The order of the low levels of He₂H³⁺ (isosceles triangle with apex angle 75°, R = 1.25 bohr)

Two electrons move in the continuum around fixed nuclei: He(1) and H are each a distance R from He(2), at an angle of 75°, where R = 1.25. In atomic units Ĥ = h₁ + h₂ + 1/r₁₂, with h = −∇²/2 − 2/r_He(1) − 2/r_He(2) − 1/r_H. Energies omit the nuclear repulsion, 2/1.25 + 4/1.25 + 2/1.522 ≈ 6.114. The point group is Cs, with He(1) at (0.73, 0, 0), He(2) at (−0.45, −0.42, 0) and H at (−0.55, 0.83, 0). Levels are numbered 1¹A′, 2¹A′, … in each sector. How much of their order can be proved?

Bounds are rounded outwards (lower ones down, upper ones up). Gaps come from the printed numbers.

The states of h below −0.57 are counted by the eigenvalues above 1 of its Birman–Schwinger kernel. Expanding that in 1950 Sturmians, with a bound on the rest, shows that eigenvalue number 31 is at most 0.965, so there are only 30: 20×a′ + 10×a″. Gaussian orbitals |i⟩ approximate those, and 5×a′ + 3×a″ more allow for correlation. Bounds on their residuals prove h ≥ Σ eᵢ|i⟩⟨i| − 0.57(1 − P), where P projects on all 38. These are the main ones used below, with their radius about the centre of charge, their mean inverse distance from each kind of centre (which shows where they sit) and their e:

orbital | √⟨r²⟩ | ⟨1/r_He(1)⟩ | ⟨1/r_He(2)⟩ | ⟨1/r_H⟩ | e
1a′ | 0.873 | 1.41 | 1.59 | 0.84 | −4.773
2a′ | 1.11 | 1.59 | 1.38 | 0.71 | −3.465
3a′ | 1.39 | 0.73 | 0.87 | 1.30 | −2.654
1a″ | 1.55 | 0.74 | 0.77 | 0.65 | −2.233
4a′ | 2.2 | 0.60 | 0.66 | 0.50 | −1.835

Without repulsion a configuration has its bare energy, the sum of its e. A state with an electron outside P is only known to lie above −4.773 − 0.57 = −5.343, a ceiling on every bound from these orbitals. Bazley's projection restores part of the repulsion: by Cauchy–Schwarz, 1/r₁₂ is at least the operator that is (Q r₁₂ Q)⁻¹ on a set Q of configurations and 0 elsewhere, so that replacement lowers every level. Here Q holds all 1444 products, and the true Ĥ in the same space gives upper bounds (27 s). Each gap is relative to the level's distance below the one-electron ion at −4.769.

level | leading configuration (uncertified) | its bare energy | lower | upper | gap
1¹A′ | (1a′)² 97% | −4.773 − 4.773 = −9.546 | −8.513 | −8.451 | 1.7%
1³A′ | 1a′ 2a′ 99% | −4.773 − 3.465 = −8.238 | −7.531 | −7.512 | 0.69%
2¹A′ | 1a′ 2a′ 94% | −4.773 − 3.465 = −8.238 | −7.097 | −6.997 | 4.5%
2³A′ | 1a′ 3a′ 98% | −4.773 − 2.654 = −7.427 | −6.788 | −6.759 | 1.5%
3¹A′ | 1a′ 3a′ 93% | −4.773 − 2.654 = −7.427 | −6.658 | −6.588 | 3.8%
1³A″ | 1a′ 1a″ 97% | −4.773 − 2.233 = −7.006 | −6.380 | −6.364 | 1.0%
1¹A″ | 1a′ 1a″ 94% | −4.773 − 2.233 = −7.006 | −6.285 | −6.252 | 2.2%
3³A′ | 1a′ 4a′ 97% | −4.773 − 1.835 = −6.608 | −6.108 | −6.096 | 0.90%
4¹A′ | 1a′ 4a′ 73% | −4.773 − 1.835 = −6.608 | −6.059 | −6.028 | 2.5%
5¹A′ | (2a′)² 60% | −3.465 − 3.465 = −6.930 | −6.041 | −5.979 | 5.1%

The same calculation puts every other level at −5.818 or above, so exactly 6·1 + 4·3 = 18 states lie lower, counting each level's spin and spatial degeneracy. The proved order is 1¹A′ < 1³A′ < 2¹A′ < 2³A′ < 3¹A′ < 1³A″ < 1¹A″ < 3³A′ < {4¹A′, 5¹A′}, with overlapping enclosures in braces. Repulsion puts 3³A′ below 5¹A′, although 1a′ 4a′ starts 0.322 above (2a′)².

Separate Temple–Lehmann bounds with correlated Gaussians narrow 1¹A′ to [−8.4569333, −8.4568692], 1³A′ to [−7.513637, −7.513476], 2¹A′ to [−7.00958, −7.00884], 3¹A′ to [−6.6028, −6.6011] and 1³A″ to [−6.367171, −6.366643].

Where one configuration makes up at least half of both a triplet and a singlet of the same symmetry, the best of these enclosures test Hund's rule. The means are those of the pure configuration in each spin:

configuration | levels | ⟨r₁₂⟩ | ⟨1/r₁₂⟩ | singlet − triplet | lower level
1a′ 2a′ | 1³A′, 2¹A′ | 1.54, 0.996 | 0.738, 1.36 | [0.503896, 0.504797] | triplet
1a′ 3a′ | 2³A′, 3¹A′ | 1.68, 1.44 | 0.684, 0.907 | [0.1562, 0.1869] | triplet
1a′ 1a″ | 1³A″, 1¹A″ | 1.74, 1.54 | 0.668, 0.835 | [0.081643, 0.115171] | triplet
1a′ 4a′ | 3³A′, 4¹A′ | 2.17, 2.11 | 0.536, 0.652 | [0.037, 0.080] | triplet